Cutting a 12-site piece of the triangular lattice into fragments: lower bounds in the Hubbard model

The sites, with one orbital each, lie on a triangular grid:

 1   2           3   4
   5   6   7   8   9
    10  11  12

The 20 nearest-neighbour bonds are 1–2, 3–4, 5–6–7–8–9, 10–11–12, 1–5, 2–5, 2–6, 3–8, 3–9, 4–9, 5–10, 6–10, 6–11, 7–11, 7–12 and 8–12. The Hamiltonian is H = −t Σ hᵢⱼ + U Σ nᵢ↑nᵢ↓, where hᵢⱼ = Σσ (c†ᵢσ cⱼσ + h.c.) hops along a bond. Here t = 1 and U = 4, so energies are in units of t.

We bound E₀, the lowest energy of this finite lattice model with 12 electrons, using interacting pieces of at most six sites.

Bounds are rounded outwards (lower ones down, upper ones up, after a tiny safety margin that can shift even round values), unless marked “about”. Gaps and percentages come from the printed numbers.

From above, the best determinant found, which breaks spin symmetry with |n↑ − n↓| up to 0.81, gives −6.778 and a Lanczos vector of spin 0 over 853,776 determinants gives E₀ ≤ −8.162, with a hopping energy of −13.9. For a lower bound, put xᵢ = nᵢ − 1 and qᵢ = xᵢ²/2. Since Σxᵢ = 0, the on-site terms equal 4Σqᵢ, and any multiple μΣxᵢ can be subtracted. If H is cut into pieces, E₀ is at least the sum of their lowest eigenvalues, each taken over all electron numbers N and spins S (Anderson's bound).

Start with the bonds. Each term is shared equally among those of the 20 pieces that contain it. Here μ = 0. Like pieces share a row.

piece | how many | N, S | energy ≥
−h₁₂ + 2q₁ + (4/3)q₂ | 3 | 2, 0 | −1.3334
−h₁₅ + 2q₁ + q₅ | 1 | 2, 0 | −1.3861
−h₂₅ + (4/3)q₂ + q₅ | 8 | 2, 0 | −1.5001
−h₂₆ + (4/3)q₂ + 0.8q₆ | 2 | 2, 0 | −1.5366
−h₃₉ + (4/3)(q₃ + q₉) | 1 | 2, 0 | −1.4416
−h₅₆ + q₅ + 0.8q₆ | 3 | 2, 0 | −1.6001
−h₇₈ + q₇ + q₈ | 2 | 2, 0 | −1.5616

So E₀ ≥ −3×1.3334 − 1.3861 − 8×1.5001 − 2×1.5366 − 1.4416 − 3×1.6001 − 2×1.5616 = −29.8254. The pieces' ground states disagree: ⟨q₅⟩ is 0.162 in {1, 5} but 0.195 in {5, 6} (the symmetry-averaged trial state has 0.145). Moving a little of a term to the piece where it contributes the higher energy raises the sum.

The next table tunes the shares, then adds a free-electron piece that spans the whole graph (its minimum is −Σ|one-electron levels|), and then lets overlapping pieces trade terms Sᵢ·Sⱼ, xᵢxⱼ and longer hops that cancel in the sum. Each entry has its own tuned μ. A piece that lies inside a larger one is dropped.

pieces | how many | sites in each | equal | tuned | free piece | trades | gap/hopping energy | seconds
bonds | 20 | 2 | −29.83 | −29.77 | −15.51 | −15.51 | 53% | 3.3
stars (a site and its neighbours) | 6 | 4–6 | −10.73 | −9.48 | −9.48 | −9.22 | 7.6% | 9.3
connected triples | 33 | 3 | −17.78 | −13.37 | −12.34 | −12.14 | 29% | 9.2
triangles | 9 | 3 | −14.98 | −13.91 | −12.42 | −12.40 | 30% | 1.3
connected sets of four | 54 | 4 | −17.82 | −10.36 | −10.35 | −10.03 | 13% | 66
fused triangles (joined in pairs where they share a bond) | 7 | 4 | −11.33 | −10.63 | −10.51 | −10.32 | 16% | 1.7

For the stars, the three steps remove 49%, 0% and 10% of the equal shares' gap. Without the free piece, the tuned bonds do worse than simply dropping U, which gives about −17.47.

Here is a whole certificate on the stars, with the shares from the column “tuned” rounded. Here μ = 0.33. A piece's slack is its mean in the trial state less its bound.

piece | copies | N, S | energy ≥ | slack
−(h₁₂ + h₁₅) − 0.98h₂₅ − 0.83h₂₆ − 0.63h₅₆ − 0.45h₅,₁₀ − 0.19h₆,₁₀ + 4q₁ + 3.89q₂ + 3.23q₅ + 0.98q₆ + 0.48q₁₀ − 0.33x₁ − 0.42x₂ − 0.34x₅ − 0.14x₆ + 0.02x₁₀ | 1 | 5, 1/2 | −2.328 | 0.161
−0.02h₂₅ − 0.17h₂₆ − 0.37h₅₆ − 0.55(h₅,₁₀ + h₆,₁₁) − 0.32h₆₇ − 0.67h₆,₁₀ − 0.18h₇,₁₁ − 0.76h₁₀,₁₁ + 0.11q₂ + 0.77q₅ + 2.04q₆ + 0.5q₇ + 3.13q₁₀ + 1.53q₁₁ + 0.09x₂ + 0.01x₅ − 0.22x₆ + 0.07x₇ − 0.33x₁₀ − 0.13x₁₁ | 1 | 5, 1/2 | −1.729 | 0.345
−(h₃₄ + h₄₉) − 0.73(h₃₈ + h₈₉) − 0.96h₃₉ + 3.69(q₃ + q₉) + 4q₄ + 0.02q₈ − 0.31(x₃ + x₉) − 0.33x₄ − 0.19x₈ | 1 | 4, 0 | −2.096 | 0.131
−0.27(h₃₈ + h₈₉) − 0.04(h₃₉ + h₇,₁₂) − 0.24h₇₈ − 0.28h₈,₁₂ + 0.31(q₃ + q₉) + 0.06q₇ + 2.18q₈ + 0.18q₁₂ − 0.02(x₃ + x₉) − 0.03(x₇ + x₁₂) − 0.04x₈ | 1 | 5, 1/2 | −0.573 | 0.160
−0.48h₆₇ − 0.22h₆,₁₁ − 0.76h₇₈ − 0.59h₇,₁₁ − 0.86h₇,₁₂ − 0.72h₈,₁₂ − 0.8h₁₁,₁₂ + 0.52q₆ + 2.98q₇ + 1.8q₈ + 1.21q₁₁ + 3.52q₁₂ + 0.12x₆ − 0.31x₇ − 0.1(x₈ + x₁₁) − 0.3x₁₂ | 1 | 5, 1/2 | −2.115 | 0.420
−0.2(h₆₇ + h₁₁,₁₂) − 0.14h₆,₁₀ − 0.23(h₆,₁₁ + h₇,₁₁) − 0.1h₇,₁₂ − 0.24h₁₀,₁₁ + 0.46(q₆ + q₇) + 0.39q₁₀ + 1.26q₁₁ + 0.3q₁₂ − 0.09x₆ − 0.06x₇ − 0.02x₁₀ − 0.1x₁₁ | 1 | 5, 1/2 | −0.654 | 0.117

So E₀ ≥ −2.328 − 1.729 − 2.096 − 0.573 − 2.115 − 0.654 = −9.495. The slacks add up to 1.334, which is this certificate's gap up to rounding, and 31% of that lies in the piece on {6, 7, 8, 11, 12}. The best entry in the table of all the cuts gives −9.22 ≤ E₀ ≤ −8.162.